Bottom of the lowest band, from local energies, in a hexagonal lattice with space group P6₃mc

A particle in the infinite continuum has H = −∇² + V, where

V = −1.5 C₁ + 2 C₂
C₁ = [sin x − sin y − sin(x − y)] sin z
C₂ = sin 2z

The coordinates are the phases bᵢ·r of the cell's reciprocal basis, so ∇² = ∂x² + ∂x∂y + ∂y² + 0.5∂z², with energies in units of ħ²b₁²/2m. Reciprocal vectors G = (h, j, l) have integer entries, and |G|² = h² + hj + j² + 0.5l². Bound the least energy E₀, which is measured from V's mean.

Bounds are rounded outwards (lower ones down, upper ones up). Percentages come from the printed numbers.

Term by term V ≥ −(1.5×3 + 2×1) = −6.5, and subdividing the cell proves V ≥ v = −5.11. To improve on E₀ ≥ −5.11, write H = (∇ + ∇S)†·(∇ + ∇S) + ε, with S real and periodic. Here ε = V + ∇²S − |∇S|² is the local energy of exp(−S). The first term is nonnegative and annihilates exp(−S), so min ε ≤ E₀ ≤ max ε (Barta).

Build S from C₁ and C₂. Each symmetrized wave C below has −∇²C = tC, so its coefficient in ∇Cᵢ·∇Cⱼ is that in CᵢCⱼ times (tᵢ + tⱼ − t)/2.

wave | t | size at most
C₁ | 1.5 | 3
C₂ | 2 | 1
C₃ = cos x + cos y + cos(x − y) | 1 | 3
C₄ = [sin x − sin y − sin(x − y)] cos z | 1.5 | 3
C₅ = cos 2z | 2 | 1
C₆ = cos(2x − y) + cos(x − 2y) + cos(x + y) | 3 | 3
C₇ = [cos x + cos y + cos(x − y)] cos 2z | 3 | 3
C₈ = cos 2x + cos 2y + cos(2x − 2y) | 4 | 3
C₉ = [cos(2x − y) + cos(x − 2y) + cos(x + y)] cos 2z | 5 | 3
C₁₀ = [sin x − sin y − sin(x − y)] cos 3z | 5.5 | 3
C₁₁ = [cos 2x + cos 2y + cos(2x − 2y)] cos 2z | 6 | 3
C₁₂ = cos 4z | 8 | 1

C₁² = 3/4 − (1/2) C₃ − (3/4) C₅ + (1/2) C₆ + (1/2) C₇ − (1/4) C₈ − (1/2) C₉ + (1/4) C₁₁, so |∇C₁|² = 9/8 − (1/2) C₃ − (3/8) C₅ + (1/8) C₈ + (1/2) C₉ − (3/8) C₁₁
C₁C₂ = (1/2) C₄ − (1/2) C₁₀, so ∇C₁·∇C₂ = (1/2) C₄ + (1/2) C₁₀
C₂² = 1/2 − (1/2) C₁₂, so |∇C₂|² = 1 + C₁₂

For S = s₁C₁ + s₂C₂, ε has mean −1.125 s₁² − s₂², and its terms include C₁ times −1.5 − 1.5 s₁ and C₂ times 2 − 2 s₂.

The coefficients −1 and 1 would make ∇²S cancel V. Tuned for a term-by-term estimate, S = −0.38 C₁ gives
ε = −0.16245 − 0.93 C₁ + 2 C₂ + 0.0722 C₃ + 0.05415 C₅ − 0.01805 C₈ − 0.0722 C₉ + 0.05415 C₁₁.
The waves add up to at most 5.494 in size, so E₀ ≥ −5.66, which is no better than v.

Tuned for the true minimum, S = −0.39 C₁ + 0.51 C₂ gives
ε = −0.4312125 − 0.915 C₁ + 0.98 C₂ + 0.07605 C₃ + 0.1989 C₄ + 0.0570375 C₅ − 0.0190125 C₈ − 0.07605 C₉ + 0.1989 C₁₀ + 0.0570375 C₁₁ − 0.2601 C₁₂.
Subdivision proves −3.01 ≤ ε ≤ 3.0 everywhere.

Since min ε is concave in S, it can be maximized numerically, and then proved by subdivision. The listed waves join S in order of their terms' sizes in the last ε above. The shortfall is measured from the upper end of −2.0130 ≤ E₀ ≤ −2.0129, which Ritz's method and a Schur complement give in 742 fully symmetric functions (the ground state is positive, so it has that symmetry).

waves in S | rounded coefficients of C₁, C₂ | E₀ ≥ | relative shortfall | time
C₁ and C₂ | −0.39, 0.51 | −2.999 | 49% | 52 ms
+ C₄, C₁₀ | −0.52, 0.39 | −2.565 | 27% | 0.2 s
+ C₃, C₉, C₁₂ | −0.60, 0.57 | −2.291 | 14% | 3.4 s
+ C₅, C₆, C₇, C₈, C₁₁ | −0.56, 0.60 | −2.201 | 9.3% | 0.7 s
+ 12 more from the previous row's ε | −0.65, 0.67 | −2.099 | 4.3% | 1.5 s

Add one wave to C₁ and C₂ and optimize again, for six of the ten others. C₃ with a rounded coefficient of 0.27 gives E₀ ≥ −2.622 (removing 38% of the shortfall), C₄ with 0.13 gives −2.566 (44%), C₉ with −0.056 gives −2.666 (34%), C₁₀ with 0.032 gives −2.834 (17%), C₁₁ with 0.047 gives −2.818 (18%) and C₁₂ with −0.031 gives −2.946 (5.4%).

Second-order perturbation theory gives −1.5²×(3/4)/1.5 − 2²×(1/2)/2 ≈ −2.125, which is provably too low, by about 5.6% of |E₀|.